Certified correlations of the spin-½ Heisenberg double sawtooth chain

Each cell n ∈ ℤ has spins aₙ, bₙ and cₙ of length ½ (ħ = 1), and

H = Σₙ [aₙ·bₙ + aₙ·cₙ + bₙ·aₙ₊₁ + cₙ·aₙ₊₁ + 0.75 aₙ·aₙ₊₁].

Bound the mean of O = aₙ·aₙ₊₁, averaged over n, in every ground state, and then other correlations.

Bounds, including those on probabilities, are rounded outwards (lower ones down, upper ones up). Widths and probabilities come from the printed bounds.

The spectrum of O runs from −0.75 to 0.25. A matrix-product state of bond dimension χ = 32 has energy at most U = −1.32833 per cell. A ground state of H is a trial state for H + tΣₙO, so if that operator's energy is at least L(t), then t⟨O⟩ ≥ L(t) − U.

For t = 0.5, that operator is the sum of the translates of

K = 0.467 a₁·b₁ + 0.533 a₂·b₂ + 0.467 a₁·c₁ + 0.533 a₂·c₂ + b₁·a₂ + c₁·a₂ + 1.25 a₁·a₂.

The sectors of K begin at −1.1545 for total spin 0, −1.3354 for 1, −1.3352 for 2 and 1.3125 for 3. So ⟨O⟩ ≥ (−1.336 + 1.32833)/0.5 ≥ −0.016.

For t = −0.5, take

K = 0.1 a₁·b₁ + 0.9 a₂·b₂ + 0.1 a₁·c₁ + 0.9 a₂·c₂ + b₁·a₂ + c₁·a₂ + 0.25 a₁·a₂.

The sectors of K begin at −1.0375 for total spin 0, −1.444 for 1, −1.424 for 2 and 1.0625 for 3. So ⟨O⟩ ≤ (−1.444 + 1.32833)/(−0.5) ≤ 0.232.

Averaged over translations, any state's density matrix on the consecutive sites a₁, b₁, c₁, a₂, b₂, c₂, a₃, b₃, c₃, a₄, b₄ (written a₁…b₄) has equal marginals on its first and last eight spins. Minimizing the energy over all such matrices, at round values of t picked with hindsight from the optimization below, gives:

t | L(t) | ⟨O⟩
−0.1 | −1.34379 | ≤ 0.1546
−0.05 | −1.33605 | ≤ 0.1544
−0.02 | −1.331494 | ≤ 0.1582
0.02 | −1.325521 | ≥ 0.1404
0.05 | −1.32113 | ≥ 0.1440
0.1 | −1.31395 | ≥ 0.1438

With t optimized for each side (in places only coarsely), and shown rounded, the interval closes as follows. Each row rests on separate certificates, which are not printed. At infinite t, H drops out, which leaves a bound on O alone, such as an end of its spectrum. Widths are fractions of the operator's spectral range.

best cluster tried of each length, by L(0) | L(0) | best t found (lower, upper) | ⟨O⟩ | width | time
a₁…a₂ | −1.813 | 1.25, −∞ | −0.138 to 0.25 | 39% | 0.05 s
a₁…b₂ | −1.660 | 1.25, −∞ | −0.138 to 0.25 | 39% | 0.06 s
a₁…c₂ | −1.358 | 0.4265, −0.58 | −0.012 to 0.227 | 24% | 0.08 s
a₁…a₃ | −1.341 | 0.429, −0.49 | 0.116 to 0.225 | 11% | 0.1 s
a₁…b₃ | −1.33491 | 0.329, −0.42 | 0.125 to 0.194 | 6.9% | 0.2 s
a₁…c₃ | −1.3295 | 0.18, −0.145 | 0.130 to 0.160 | 3.0% | 0.4 s
a₁…a₄ | −1.32881 | 0.10, −0.11 | 0.141 to 0.159 | 1.8% | 1 s
a₁…b₄ | −1.32850 | 0.064, −0.057 | 0.1443 to 0.1543 | 1.0% | 11 s

Without any U, a₁…b₄ allows −0.501 to 0.25; with U = −0.812 (χ = 1), −0.336 to 0.25; with U = −1.225 (χ = 2), −0.016 to 0.238; with U = −1.3263 (χ = 4), 0.130 to 0.167.

The same method bounds other means. The last two columns, from the density matrix that gives L(0) and from the trial state, are uncertified.

operator | spectral range | proved on a₁…b₄ | width | at L(0) | trial state
aₙ·bₙ | 1 | −0.371 to −0.349 | 2.2% | −0.360 | −0.360
aₙ·aₙ₊₁ | 1 | 0.1443 to 0.1543 | 1.0% | 0.1493 | 0.1483
bₙ·cₙ | 1 | 0.24977 to 0.25 | 0.023% | 0.25000 | 0.25000
cₙ·bₙ₊₁ | 1 | 0.1933 to 0.2015 | 0.82% | 0.1974 | 0.1967
aₙ·bₙ₊₁ | 1 | −0.124 to −0.106 | 1.8% | −0.115 | −0.114
cₙ·bₙ₊₂ | 1 | 0.137 to 0.155 | 1.8% | 0.147 | 0.147
aₙ·aₙ₊₂ | 1 | 0.060 to 0.081 | 2.1% | 0.070 | 0.071
aₙ·bₙ₊₂ | 1 | −0.117 to −0.072 | 4.5% | −0.092 | −0.099
cₙ·bₙ₊₃ | 1 | 0.077 to 0.195 | 12% | 0.124 | 0.144

These averages over n have consequences. The spins aₙ and bₙ are entangled for at least some n, as −0.349 < −0.25, the limit for separable states, and form a singlet with mean probability 59.9 to 62.1%. The term 0.75 aₙ·aₙ₊₁ has a positive mean energy, at least 0.108.